Freezing one spin at a time: a lower bound for a C₁₂H₁₂ dianion with one square in the Hubbard model

The neutral parent is C₁₂H₁₂, with the SMILES [CH2]C(=C)C=C(C([CH2])=C)C1=CC=C1. Its 12 carbons, numbered in that order, have one π orbital each, and the 12 bonds are 1–2–3, 4–5–6–7, 9–10–11–12, 2–4, 5–9, 6–8 and 9–12. The Hamiltonian is H = −t Σ hᵢⱼ + U Σ nᵢ↑nᵢ↓, where hᵢⱼ = Σσ (c†ᵢσ cⱼσ + h.c.) hops along a bond. Here t = 1 and U = 1, so energies are in units of t.

We bound E₀, the lowest energy of this finite lattice model with 14 π electrons, from below using only 12×12 matrices.

Bounds are rounded outwards (lower ones down, upper ones up), unless marked “about”. Gaps and percentages come from the printed numbers.

The Hückel levels are ±2.327, ±1.848, ±1.608, ±0.765 and 0 (four times), so 14 free electrons leave an open shell, with six in the four orbitals at 0. Minimizing the one-body part and the interaction separately gives about −11.10. From above, the best determinant found, which breaks spin symmetry with |n↑ − n↓| up to 0.58, gives −9.200 and a Lanczos vector of spin 1 over 627,264 determinants gives E₀ ≤ −9.361, a correlation energy of 0.161.

Every multiplet has a state with seven electrons of each spin. Write H = H↑ + H↓, where H↑ has the up spins' one-body terms and half of the interaction. The down electrons don't move in H↑ (a Falicov–Kimball model), so its minimum is found by freezing them on seven atoms, raising those by 0.5, and filling the lowest seven levels. H↓ has the same minimum. There are 792 patterns, in 315 symmetry classes, and all were bounded in interval arithmetic in 0.02 s. These are the lowest eight and the highest two. A bond is cut if just one of its ends holds a frozen electron.

frozen on | equivalent patterns | bonds cut | moving electrons there | energy ≥
{1, 2, 4, 5, 6, 9, 11} | 2 | 7 | 2.96 | −5.0054
{2, 5, 6, 9, 10, 11, 12} | 1 | 6 | 2.99 | −4.9822
{2, 5, 6, 7, 8, 9, 11} | 1 | 8 | 3.02 | −4.9762
{2, 4, 5, 6, 9, 10, 12} | 1 | 6 | 3.03 | −4.9714
{2, 4, 5, 6, 10, 11, 12} | 1 | 7 | 3.05 | −4.9656
{2, 4, 5, 6, 7, 9, 11} | 2 | 7 | 3.04 | −4.9601
{2, 4, 5, 6, 9, 10, 11} | 2 | 6 | 3.05 | −4.9577
{2, 4, 5, 6, 7, 8, 11} | 1 | 5 | 3.09 | −4.9552
{1, 3, 7, 8, 9, 10, 12} | 1 | 7 | not unique | −4.5094
{1, 3, 7, 8, 10, 11, 12} | 1 | 6 | not unique | −4.5016

With {1, 2, 4, 5, 6, 9, 11} frozen, the filled levels are −1.985, −1.519, −1.288, −0.437, 0 (twice) and 0.223, and the next is 0.500. Before rounding, the filled levels add up to the table's first energy, so E₀ ≥ 2×(−5.0054) = −10.0108. That closes 63% of the distance from −11.10 to the upper bound and leaves 404% of the correlation energy.

Nothing yet makes the frozen and the moving electrons share one density, as the two spins do at Sᶻ = 0 in any multiplet. Adding Σ wᵢ(nᵢ↑ − nᵢ↓) to H↑ and subtracting it from H↓ leaves H unchanged, and keeps the halves mirror images. A moving electron now pays wᵢ and a frozen one −wᵢ. The table gives mean densities per spin and atom for the pattern above, each rounded on its own, and tuned values of w, with w₁ = 0.

equivalent atoms | frozen | moving | trial state | w
1, 3 | 1/2 | 0.68 | 0.54 | 0
2 | 1 | 0.48 | 0.51 | −0.11
4 | 1 | 0.38 | 0.63 | −0.04
5 | 1 | 0.51 | 0.52 | −0.11
6 | 1 | 0.43 | 0.54 | −0.11
7, 8 | 0 | 0.80 | 0.73 | −0.01
9 | 1 | 0.36 | 0.63 | −0.05
10, 12 | 0 | 0.78 | 0.51 | −0.01
11 | 1 | 0.33 | 0.62 | −0.04

lowest patterns now | bonds cut | filled levels' sum ≥ | Σw over the pattern | energy ≥
{1, 3, 4, 6, 7, 9, 11} | 11 | −5.0527 | −0.25 | −4.8027
{1, 3, 4, 6, 7, 10, 11} | 8 | −5.0127 | −0.21 | −4.8027
{1, 3, 4, 6, 7, 9, 10} | 9 | −5.0214 | −0.22 | −4.8014
{2, 5, 7, 8, 9, 10, 11} | 9 | −5.1409 | −0.34 | −4.8009
{1, 3, 4, 6, 9, 10, 11} | 10 | −5.0501 | −0.25 | −4.8001
{1, 3, 4, 5, 6, 7, 10} | 7 | −5.0798 | −0.28 | −4.7998

So E₀ ≥ 2×(−4.8027) = −9.6054, and the gap shrinks by 62%, to 152% of the correlation energy. For other U and electron numbers N the same steps give:

U | N | a lowest pattern at w = 0 | bonds cut | E₀ ≥ | with tuned w | E₀ ≤ (determinant)
−4 | 14 | {1, 3, 4, 7, 8, 9, 11} | 11 | −35.367 | −35.142 | −33.127
0.5 | 14 | {1, 2, 4, 5, 6, 9, 11} | 7 | −11.523 | −11.317 | −11.136
2 | 14 | {1, 2, 4, 5, 6, 9, 11} | 7 | −7.149 | −6.486 | −5.449
4 | 14 | {1, 2, 4, 5, 6, 9, 11} | 7 | −1.916 | −0.978 | 1.063
8 | 14 | {2, 5, 6, 9, 10, 11, 12} | 6 | 7.316 | 8.326 | 11.018
16 | 14 | {4, 5, 6, 9, 10, 11, 12} | 3 | 24.122 | 24.862 | 27.606
1 | 12 | {1, 3, 4, 6, 9, 11} | 12 | −11.275 | −11.275 | −10.647
1 | 16 | {2, 4, 5, 6, 7, 9, 10, 11} | 5 | −8.316 | −7.834 | −7.644